An electron in a layer with image forces and an electric field: local-energy bounds

In effective atomic units, H = −½ d²/dz² + 0.25/z − 0.1z acts in the 1D continuum region 0 < z < 6, with ψ = 0 on both walls. The 1/z term is the repulsion from an image charge. The electric force is 0.1, towards the right wall. Bound E, the second level, from both sides.

Bounds, including intermediate ones, are rounded outwards (lower ones down, upper ones up). Gaps and shortfalls come from the printed numbers.

Since 0.25/z − 0.1z ≥ −67/120, and the second level without it is at least 0.5483, E ≥ −0.01004.

Put z = 6x and write ψ = f(x). On 0 < x < 1,
  Hf = [−5x f″ + (15 − 216x²)f]/(360x).
The boundary conditions are f(0) = 0 and f(1) = 0. Any such f with one simple node and a bounded local energy e = Hf/f is the second eigenfunction of H − e, with eigenvalue 0, so E lies between the extremes of e. The node is put at x = 7/12. For e to stay finite, f needs f″(0) = 3f′(0), f″(1) = 0 and f″(7/12) = 0.

The simplest choice is f = 28126x + 42189x² − 94311x³ − 530836x⁴ + 979344x⁵ − 424512x⁶ = x(1 − x)(7 − 12x)(4018 + 16933x + 25600x² − 35376x³). Then e = (164865 + 1607504x − 1396056x² − 1843200x³ + 2547072x⁴)/(482160 + 2031960x + 3072000x² − 4245120x³), which is least near x = 0.64 and greatest at x = 1, so 0.293 ≤ E ≤ 0.806.

Degree 8 allows:
  f = x(1 − x)(7 − 12x)(98 + 413x + 531x² + 710x³ − 2845x⁴ + 1368x⁵) = 686x + 1029x² − 2954x³ − 163x⁴ − 27033x⁵ + 72151x⁶ − 60132x⁷ + 16416x⁸,
  f′ = 686 + 2058x − 8862x² − 652x³ − 135165x⁴ + 432906x⁵ − 420924x⁶ + 131328x⁷,
  f″ = 2058 − 17724x − 1956x² − 540660x³ + 2164530x⁴ − 2525544x⁵ + 919296x⁶,
  360x·Hf = 104055x² − 182706x³ + 2478591x⁴ − 10590081x⁵ + 13745193x⁶ + 340668x⁷ − 15338376x⁸ + 12988512x⁹ − 3545856x¹⁰,
  e = (4955 + 4749x + 122424x² − 180137x³ − 44280x⁴ + 204840x⁵ − 98496x⁶)/(11760 + 49560x + 63720x² + 85200x³ − 341400x⁴ + 164160x⁵).
Expand both polynomials in x^j(1 − x)^(6 − j):
j | numerator | denominator | ratio
0 | 4955 | 11760 | 0.421
1 | 34479 | 120120 | 0.287
2 | 220494 | 487920 | 0.452
3 | 456149 | 1070880 | 0.426
4 | 271668 | 968520 | 0.280
5 | 119040 | 310200 | 0.384
6 | 14055 | 33000 | 0.426
The denominators are positive, so f has no other zero and e is a weighted mean of the ratios. Rows 4 and 2 prove 0.280 ≤ E ≤ 0.452. Subdivision sharpens that to 0.355 ≤ E ≤ 0.426, with e least near x = 0.70.

The next level is Δ ≈ 0.706 higher. Polynomials that share a numerical solution's node, near x = 0.5866, are fitted to flatten e about its energy. Checked exactly, they give:
degree | lower | upper | gap/Δ | seconds
8 | 0.335 | 0.415 | 0.11 | 0.01
10 | 0.3748 | 0.3816 | 0.0096 | 0.02
12 | 0.37796 | 0.37833 | 5.2e-4 | 0.03
14 | 0.378141 | 0.378153 | 1.7e-5 | 0.03
17 | 0.378147225 | 0.378147288 | 8.9e-8 | 0.07

At E ≈ 0.37815 the eigenfunction's series begins x + 1.5x² − 3.79x³ − 7.95x⁴ + 0.724x⁵, and f/686 begins x + 1.5x² − 4.31x³ − 0.238x⁴ − 39.4x⁵. The printed f of degree 8 has ⟨z⟩ ≈ 2.957, against 2.937 for the eigenfunction (both uncertified). Its bounds are 0.10 Δ apart, while its mean energy is only 1.1e-4 Δ below E (from unrounded values). With the node held at 7/12, the fit of degree 17 gives only 0.362 ≤ E ≤ 0.388, a gap of 0.037 Δ. The comparison bound falls short of the best upper bound by 0.55 Δ (potential's minimum).

Local-energy bounds on the same level as the outer wall moves:
outer wall's z | lower | upper
4.2 | 1.09217 | 1.09218
5.4 | 0.55041 | 0.55042
6 | 0.37814 | 0.37815
7.8 | 0.03325 | 0.03326